Weighted clusters for a compass-type model on a bond-depleted simple cubic lattice, K = (1, 0.6)

Spins 1/2 with Pauli matrices σ = (X, Y, Z) sit on an infinite simple cubic lattice with 1/4 of its bonds removed. Its 3D cell has four sites (A1, A2, B1, B2), and B2(−1,1,0) is B2 shifted by (−1,1,0) cells. Each cell's nine bonds form two symmetry classes:
class 1, K₁ = 1: x-bonds A1–B2, A1–B2(−1,1,0), A2–B1, A2–B1(1,−1,0); y-bonds A1–B1, A1–B1(0,−1,−1), A2–B2, A2–B2(0,1,1) (making sheets)
class 2, K₂ = 0.6: z-bond A1–A2(−1,0,0) (making dimers)
H = Σ K σᵞᵢσᵞⱼ counts each bond once. Here γ is the bond's own axis. Bound the ground-state energy per site, e.

Bounds are rounded outwards (lower ones down, upper ones up). Gaps and percentages come from the printed numbers.

Let k₁, k₂ be the means of ⟨σᵞσᵞ⟩ over each class. Then e = 2k₁ + 0.15 k₂. A symmetry that permutes the bonds' axes permutes X, Y and Z with them, by a rotation that includes time reversal if the permutation is odd. A site's half of its bonds splits by axis into anticommuting sums, with norms (1, 1, 0.3) at A1 and (1, 1) at B1. Their squares add, so e ≥ −(1/2)√(1² + 1² + 0.3²) − (1/2)√(1² + 1²) ≥ −1.4300.

Any state bounds e from above. These repeat a unit along the given cell vectors, perhaps with commuting or disjoint gates on top, so that interval arithmetic can evaluate them on the infinite lattice.
optimized unit | repeated by | e ≤
four unentangled spins | (1,0,0) (0,1,0) (0,0,1) | −1 + 10⁻⁶
four spins with 9 commuting gates exp(−iθSᶻSᶻ), one a bond, in local axes | (1,0,0) (0,1,0) (0,0,1) | −1.1310
one 16-site cluster | (1,0,0) (1,−1,−2) (1,−2,0) | −1.0986
one 16-site cluster joined by four 4-site gates | (2,−1,−2) (1,0,1) (0,1,0) | −1.1296

For Anderson's cluster bound, spread one cell's total couplings, 8 for k₁ and 0.6 for k₂, over the matching terms in a cluster, to make an operator W. Averaged over its symmetry copies, ⟨W⟩ = 4e in the ground state, so e ≥ λ/4 for its lowest eigenvalue λ. The weights can be tuned, and other terms added with weights that cancel over equivalent places, since neither changes that average. These are six of 50 clusters tried with tuned weights, each the best trade-off of bound and simplicity in its size range, except IV, picked as a weaker contrast:
I, A1 with four of its five neighbours: A1, A2(−1,0,0), B2(−1,1,0), B1, B1(0,−1,−1)
II, a class-1 bond with five of its seven neighbours: A1, B2, A2(−1,0,0), A2, A2(0,−1,−1), B1, B1(0,−1,−1)
III, A1 with its five neighbours and three further sites: A1, A2(−1,0,0), B2(−1,1,0), B1, B1(0,−1,−1), B2, B1(−1,0,0), A2, A2(0,−1,−1)
IV, a class-2 bond with its eight neighbours: A1, A2(−1,0,0), B1, B2, B1(−1,0,0), B1(0,−1,0), B2(−1,0,0), B1(0,−1,−1), B2(−1,1,0), B2(−1,1,1)
V, a class-1 bond with its seven neighbours and two further sites: A1, B2, A2(−1,0,0), A1(1,−1,0), B2(−1,1,0), A2, A2(0,−1,−1), B1, B1(0,−1,−1), A2(−1,1,0), A2(−1,0,−1)
VI, A1 with its five neighbours and eight further sites: A1, A2(−1,0,0), B1, B2, B1(0,−1,−1), B2(−1,1,0), A2, A2(−1,1,0), A2(−1,0,−1), A2(0,−1,−1), A1(1,−1,0), A1(−1,1,0), A1(0,1,1), A1(0,−1,−1)

The table has certified lower bounds on e, with the number of free weights in brackets. The gap is from a row's best bound to the best trial state's energy, relative to that energy's magnitude, 1.1310.
cluster | sites | bonds by class | equal weights | tuned weights | added pair terms | added four-site terms | gap | seconds
I | 5 | 3+1 | −1.4983 | −1.4222 (1) | −1.4222 (8) | −1.4222 (18) | 26% | 0.2
II | 7 | 7+1 | −1.3930 | −1.3441 (3) | −1.3441 (16) | −1.2739 (70) | 13% | 1
III | 9 | 9+1 | −1.3863 | −1.2827 (5) | −1.2776 (38) | not run | 13% | 2
IV | 10 | 8+1 | −1.4222 | none free | none free | none free | 26% | 0.6
V | 11 | 13+1 | −1.3115 | −1.2448 (7) | −1.2334 (68) | not run | 9.1% | 28
VI | 14 | 16+1 | −1.2775 | −1.2308 (2) | −1.2199 (17) | not run | 7.9% | 24
On VI, tuned weights close 32% of the gap from −1.2775 and added pair terms 7.4%. The 7 sites of II beat the 10 of IV by 0.1483.

Number the sites of VI from 1 to 14. Each row's terms share its weight evenly.
for | terms | equal weight | mean in a ground state of that W | tuned weight
k₁ | 1–3, 1–4, 1–5, 1–6 | 2 | −0.509 | 4.4
k₁ | 3–7, 3–8, 4–7, 4–10, 5–9, 5–10, 6–8, 6–9 | 4 | −0.595 | 3
k₁ | 3–13, 4–11, 5–14, 6–12 | 2 | −0.705 | 0.6
k₂ | 1–2 | 0.6 | −0.504 | 0.6
Equal weights let k₁ be −0.705 on 3–13 but −0.509 on the equivalent 1–3. Tuning gives these two terms the weights 0.15 and 1.1, and both means become −0.597 in a mixture of the tuned W's lowest states. With these rounded weights, interval Cholesky factorization proves W ≥ −4.9232, so e ≥ −1.2308.

That optimum still tells apart operators that the lattice makes equivalent. Added terms equalize the set below, the best of up to four tried, using one of the 15 further free weights.
added terms | mean beforehand | weight
X₁X₁₁, X₁X₁₂, Y₁Y₁₃, Y₁Y₁₄ | 0.501 | −0.7
X₇X₈, X₉X₁₀, Y₈Y₉, Y₇Y₁₀ | 0.606 | 0.7
The four earlier weights are now 5, 2.9, 0.1, 0.6. With this rounding, W ≥ −4.8793, so e ≥ −1.2199, a gain of 0.0109.

So −1.2199 ≤ e ≤ −1.1310, which is 0.1310 to 0.2199 below the unentangled state's −1. Diagonalizing 16 sites with periods (1,0,1) (1,0,−1) (1,−2,−1) gives an uncertified −1.2347, which the lower bound rules out for the infinite lattice.
uncertified mean | optimum of cluster VI | best trial state | difference × coefficient in e
k₁ | −0.5956 | −0.5556 | 0.0800
k₂ | −0.1908 | −0.1318 | 0.0089
The last column adds up to 0.0889, which is cluster VI's gap.

Retuning cluster V, without added terms, at other values of K₂ gives these bounds, beside its uncertified means:
K₂ | e ≥ | k₁ | k₂
0 | −1.2279 | −0.61 | 0.00
0.2 | −1.2299 | −0.61 | −0.08
0.4 | −1.2357 | −0.61 | −0.15
0.8 | −1.2568 | −0.60 | −0.27
1 | −1.2712 | −0.60 | −0.31
1.4 | −1.3063 | −0.59 | −0.39
Used as a trial state at another K₂, the original ground state has energy e + (0.25 k₂)(K₂ − 0.6), which can't be below that row's bound. Since e ≤ −1.1310, K₂ = 1.4 gives k₂ ≥ (−1.3063 + 1.1310)/0.2 ≥ −0.877 and K₂ = 0 gives k₂ ≤ (−1.2279 + 1.1310)/(−0.15) ≤ 0.646.